Band minimum with Raman-type spin–orbit coupling, in a rectangular lattice with plane group pg

A spin-½ particle in the infinite plane has H = p² + 0.5 p₁σy + 0.05 σz + V, where p₁ and p₂ are the components of −i∇ along ∇x and across it (on the side of ∇y), and

V = 0.2 C₁ + 0.1 C₂ + 0.1 C₃
C₁ = cos x
C₂ = sin x cos y
C₃ = sin 2y

The coordinates are the phases bᵢ·r of the cell's reciprocal basis, so ∇² = ∂x² + 0.5∂y², with energies in units of ħ²b₁²/2m. Reciprocal vectors G = (h, j) have integer entries, and |G|² = h² + 0.5j². Bound its least energy E₁ over all Bloch vectors. Γ is the point k = 0.

Bounds are rounded outwards (lower ones down, upper ones up), and squared distances are rounded up. Percentages come from the printed numbers.

Term by term V ≥ −(0.2×1 + 0.1×1 + 0.1×1) = −0.4, and subdividing the cell proves V ≥ v = −0.313. First bound E₀, the least energy of p² + V, whose eigenfunction is positive and so fully symmetric.

function | t = p² | mean square
f₁ = 1 | 0 | 1
f₂ = cos x | 1 | 1/2
f₃ = sin x cos y | 1.5 | 1/4
f₄ = sin 2y | 2 | 1/2
f₅ = cos x sin 2y | 3 | 1/4
f₆ = cos 2x | 4 | 1/2
f₇ = sin 2x cos y | 4.5 | 1/4

C₁f₁ = f₂
C₂f₁ = f₃
C₃f₁ = f₄
Vf₁ = 0.2 f₂ + 0.1 f₃ + 0.1 f₄
C₁f₂ = (1/2) f₁ + (1/2) f₆
C₂f₂ = (1/2) f₇
C₃f₂ = f₅
Vf₂ = 0.1 f₁ + 0.1 f₅ + 0.1 f₆ + 0.05 f₇

Orthogonal to f₁ and f₂, p² + V ≥ t + v ≥ 1.5 − 0.313 = 1.187. So E = −0.025 is a lower bound if the Schur complement of p² + V − E on f₁ and f₂ is nonnegative. Each other function lowers that by at most the product of its couplings over t + v − E, which leaves [[a, b], [b, c]], with
a = 0.025 − 0.0025/1.212 − 0.005/1.712 ≥ 0.02
c = 0.5125 − 0.0025/2.712 − 0.005/3.712 − 0.000625/4.212 ≥ 0.51
b = 0.1
As a > 0 and ac ≥ b², E₀ ≥ −0.025. From above, f₁ + u f₂ has energy (0.2 u + 0.5 u²)/(1 + 0.5 u²), and u = −0.2 gives E₀ ≤ −0.019. More functions give −0.02379 ≤ E₀ ≤ −0.02378.

Without V the least energy is min [p² − √(0.25 p² + 0.0025)] = −0.0725, so E₁ ≥ −0.3855. Multiplying the minimizing spinor plane wave by that eigenfunction gives E₁ ≤ E₀ − 0.0725 ≤ −0.0962. Completing squares, H = (p₁ + 0.25σy)² + p₂² − 0.0625 + 0.05σz + V. A gauge field, even a matrix one, can't bring the kinetic energy below that of the spinor's modulus, so this diamagnetic inequality gives E₁ ≥ E₀ − 0.0625 − 0.05 ≥ −0.1363. Or give a share s of p² to the spin terms and the rest to V, and add the two parts' least energies. These rows include the best of s = 0.1, 0.2, …, 0.9:

s | spin part ≥ | lattice part ≥ | E₁ ≥
0.4 | −0.1603 | −0.0387 | −0.1990
0.6 | −0.1102 | −0.0554 | −0.1656
0.8 | −0.0862 | −0.0936 | −0.1798

V's symmetries, with the spin turned to match and time reversed for each reflection, leave 1/2 of the zone, a quadrilateral with corners X = (1/2, 0), X′ = (−1/2, 0), S = (1/2, 1/2) and S′ = (−1/2, 1/2). Keep 86 spinor waves, and use H ≥ p² − 0.5 |p| − 0.363 on the rest, with |p| ≥ |G| − max |k|, in a Schur complement at energy 0.4, to get a lower matrix. Cut the domain into cells, and let μ be the lower matrix's least eigenvalue at k, which is at most the lowest band there. For any point c, μ − |k − c|² is concave in k, so its least value at the corners bounds the whole cell. With rounded entries, eight triangles give E₁ ≥ −0.1306:

corners | μ there | c | squared distance to c | least difference
(0, 0), X′, (−1/4, 1/8) | −0.0794, −0.0522, −0.0898 | (−0.22, 0) | 0.0484, 0.0784, 0.0088 | −0.1306
(0, 0), (−1/4, 1/8), (0, 1/4) | −0.0794, −0.0898, −0.0484 | (−0.14, 0.07) | 0.0221, 0.0137, 0.0358 | −0.1035
(0, 1/4), X′, S′ | −0.0484, −0.0522, 0.0712 | (−0.25, 0.12) | 0.0710, 0.0697, 0.1347 | −0.1219
(0, 1/4), (0, 1/2), S′ | −0.0484, 0.0444, 0.0712 | (−0.14, 0.32) | 0.0221, 0.0358, 0.1458 | −0.0746
(0, 1/4), S, (0, 1/2) | −0.0484, 0.0712, 0.0444 | (0.14, 0.32) | 0.0221, 0.1458, 0.0358 | −0.0746
(1/4, 1/8), (0, 0), (0, 1/4) | −0.0898, −0.0794, −0.0484 | (0.14, 0.07) | 0.0137, 0.0221, 0.0358 | −0.1035
X, (0, 0), (1/4, 1/8) | −0.0522, −0.0794, −0.0898 | (0.22, 0) | 0.0784, 0.0484, 0.0088 | −0.1306
X, S, (0, 1/4) | −0.0522, 0.0712, −0.0484 | (0.25, 0.12) | 0.0697, 0.1347, 0.0710 | −0.1219

Ritz's value at about (−0.228, 0), found by the bisection below, gives E₁ ≤ −0.097837. The slack is the distance to the best upper bound, as a share of E₀ − E₁ ≈ 0.0741. Now bisect the worst cell repeatedly, each half keeping its parent's bound if that is better. Here the corner values and distances aren't rounded.

method | E₁ ≥ | slack | time
diamagnetic | −0.1363 | 52% | –
sharing, s = 0.6 | −0.1656 | 91% | –
two triangles | −0.3022 | 276% | 14 ms
eight triangles | −0.1290 | 42% | 83 ms
30 triangles | −0.09810 | 0.35% | 0.3 s
120 triangles | −0.097838 | 0.0013% | 1.4 s

So −0.097838 ≤ E₁ ≤ −0.097837. At Γ the band is at least −0.0794, so the minimum isn't there. The spin terms gain between 1.02 and 1.03 times what they do without V. At other couplings:

spin–orbit terms times | E₀ − E₁ | without V | a near-best k
0.5 | [0.0511, 0.0512] | 0.0500 | (0, 0)
1 | [0.0740, 0.0741] | 0.0725 | (−0.23, 0)
1.5 | [0.1476, 0.1477] | 0.1451 | (−0.38, 0)